Consistent marginals for the spin-(1, ½) XY comb with a field along z

Each cell n ∈ ℤ has spins aₙ and bₙ of lengths 1 and ½ (ħ = 1), and

H = Σₙ [−aˣₙaˣₙ₊₁ − 0.75 aʸₙaʸₙ₊₁ − 2 aˣₙbˣₙ − 1.5 aʸₙbʸₙ − 0.5 (aᶻₙ + bᶻₙ)].

Bound the ground-state energy per cell, e, by requiring a cluster's density matrix to look translation invariant.

Gaps and percentages come from the printed, rounded numbers, unless stated otherwise.

On the consecutive sites a₁, b₁, a₂, sharing each term equally among its copies gives

K = −aˣ₁aˣ₂ − (3/4) aʸ₁aʸ₂ − 2 aˣ₁bˣ₁ − (3/2) aʸ₁bʸ₁ − (1/4) (aᶻ₁ + aᶻ₂) − (1/2) bᶻ₁,

whose translates add up to H. The sectors of K begin at −2.3941 for even parity of the number of steps down from all spins up and −2.203 for odd. So e ≥ −2.3941 (bounds are verified and rounded outwards). Averaged over translations, the true state has the same reduced density matrix (marginal) on a₁ and a₂, and minimizing ⟨K⟩ under that condition raises the bound to −2.33561. To see what matters, each row below requires one more operator to have the same mean on all its copies in the cluster. Each was picked for its gain and simplicity, from up to 13 tried at that step.

operator | copies' means in the previous optimal density matrix | e ≥ | part of the full gain so far | lost if only this row is dropped (from unrounded values)
aᶻₙ | 0.03, 0.34 | −2.36521 | 49% | 98%
(aᶻₙ)² | 0.51, 0.40 | −2.3408 | 91% | 17%
(aˣₙ)² | 0.862, 0.890 | −2.33561 | 100% | 9%

The multipliers of these conditions add terms that cancel between translates. Rounded, they give the certificate

K′ = −aˣ₁aˣ₂ − 0.75 aʸ₁aʸ₂ − 2 aˣ₁bˣ₁ − 1.5 aʸ₁bʸ₁ − 0.5 aᶻ₁ − 0.5 bᶻ₁ + 0.25 (aᶻ₁)² − 0.25 (aᶻ₂)² − 0.25 (aˣ₁)² + 0.25 (aˣ₂)².

The sectors of K′ begin at −2.3384 for even parity and −2.312 for odd. So e ≥ −2.3384. The last row's −2.33561 uses the multipliers before rounding, in a separate certificate.

On a₁…a₃, equal shares give −2.2675, and equal marginals on a₁b₁a₂ and a₂b₂a₃ give −2.2144.

operator | copies' means in the previous optimal density matrix | e ≥ | part of the full gain so far | lost if only this row is dropped (from unrounded values)
aᶻₙ | 0.17, 0.07, 0.42 | −2.2450 | 42% | 77%
aˣₙaˣₙ₊₁ | 0.793, 0.862 | −2.2324 | 66% | 0.8%
aʸₙaʸₙ₊₁ | 0.191, 0.267 | −2.2289 | 73% | 1%
(aˣₙ)² | 0.911, 0.900, 0.927 | −2.2272 | 76% | 12%
aᶻₙbᶻₙ | −0.131, −0.096 | −2.2235 | 83% | 10%
bᶻₙ(aᶻₙ₊₁)² | 0.061, 0.034 | −2.2221 | 85% | 2%
(aᶻₙ)²bˣₙaˣₙ₊₁ | 0.181, 0.195 | −2.2208 | 88% | 3%

Rounded, the multipliers of these conditions give

K″ = −0.62 aˣ₁aˣ₂ − 0.38 aˣ₂aˣ₃ − 0.44 aʸ₁aʸ₂ − 0.31 aʸ₂aʸ₃ − aˣ₁bˣ₁ − aˣ₂bˣ₂ − 0.75 aʸ₁bʸ₁ − 0.75 aʸ₂bʸ₂ − 0.1 aᶻ₁ − 0.38 aᶻ₂ − 0.02 aᶻ₃ − 0.25 bᶻ₁ − 0.25 bᶻ₂ + 0.28 (aˣ₁)² − 0.46 (aˣ₂)² + 0.18 (aˣ₃)² − 0.28 aᶻ₁bᶻ₁ + 0.28 aᶻ₂bᶻ₂ + 0.1 bᶻ₁(aᶻ₂)² − 0.1 bᶻ₂(aᶻ₃)² − 0.18 (aᶻ₁)²bˣ₁aˣ₂ + 0.18 (aᶻ₂)²bˣ₂aˣ₃.

The sectors of K″ begin at −2.217 for even parity and −2.2224 for odd. So e ≥ −2.2224. The last row's −2.2208 uses the multipliers before rounding, and the full −2.2144 uses all the conditions, in separate certificates.

Matrix-product states of bond dimension χ give e ≤ −2.190 (χ = 2), −2.1941 (χ = 4) and −2.1942 (χ = 8 to 32). The best product state found has −2.0728, so the correlation energy is about 0.1214. The table's three lower bounds impose no condition, equal means for the terms of H, and equal marginals. The gap from the third to −2.1942 is given relative to the correlation energy.

best cluster tried of each length | states | no condition | terms of H | marginals | gap | time
a₁b₁a₂ | 18 | −2.3941 | −2.36521 | −2.33561 | 116% | 0.3 s
a₁…b₂ | 36 | −2.271 | −2.271 | −2.271 | 63% | 0.02 s
a₁…a₃ | 108 | −2.2675 | −2.226 | −2.2144 | 17% | 0.06 s
a₁…b₃ | 216 | −2.2322 | −2.220 | −2.214 | 16% | 0.3 s
b₁…b₄ | 432 | −2.287 | −2.220 | −2.2023 | 6.7% | 2 s

Hence −2.2023 ≤ e ≤ −2.1942. The lower bound comes from the marginals on b₁…b₄, by a separate certificate that is not printed. On b₁…b₄, operators outside H close 69% of the gap left at −2.220.

uncertified mean | optimum on 3 spins | on 7 | trial state
aˣₙaˣₙ₊₁ | 0.782 | 0.856 | 0.880
aʸₙaʸₙ₊₁ | 0.426 | 0.157 | 0.115
aˣₙbˣₙ | 0.391 | 0.445 | 0.453
aʸₙbʸₙ | 0.215 | 0.148 | 0.134
aᶻₙ | 0.146 | 0.136 | 0.143
bᶻₙ | 0.113 | 0.095 | 0.099
(aᶻₙ)² | 0.478 | 0.500 | 0.503
(aˣₙ)² | 0.862 | 0.927 | 0.940

The optimum has entropy 0.37 bits on a₁b₁a₂ but 1.38 on a₁, a drop that no translation-invariant state can have. On b₁…b₄ the drop is 0.32 bits.

With coefficient g on O = aᶻₙ + bᶻₙ, equal marginals within a₁…b₃ and freshly optimized trial states with χ ≤ 16 give:

g | e ≥ | e ≤ | product state | gap | ⟨O⟩ at the optimum | in the trial state
−0.25 | −2.171 | −2.149 | −2.018 | 17% | 0.140 | 0.120
−0.5 | −2.214 | −2.1942 | −2.0728 | 16% | 0.205 | 0.242
−0.75 | −2.286 | −2.270 | −2.163 | 15% | 0.415 | 0.368
−1 | −2.399 | −2.378 | −2.289 | 24% | 0.487 | 0.497
−1.5 | −2.716 | −2.694 | −2.646 | 46% | 0.781 | 0.770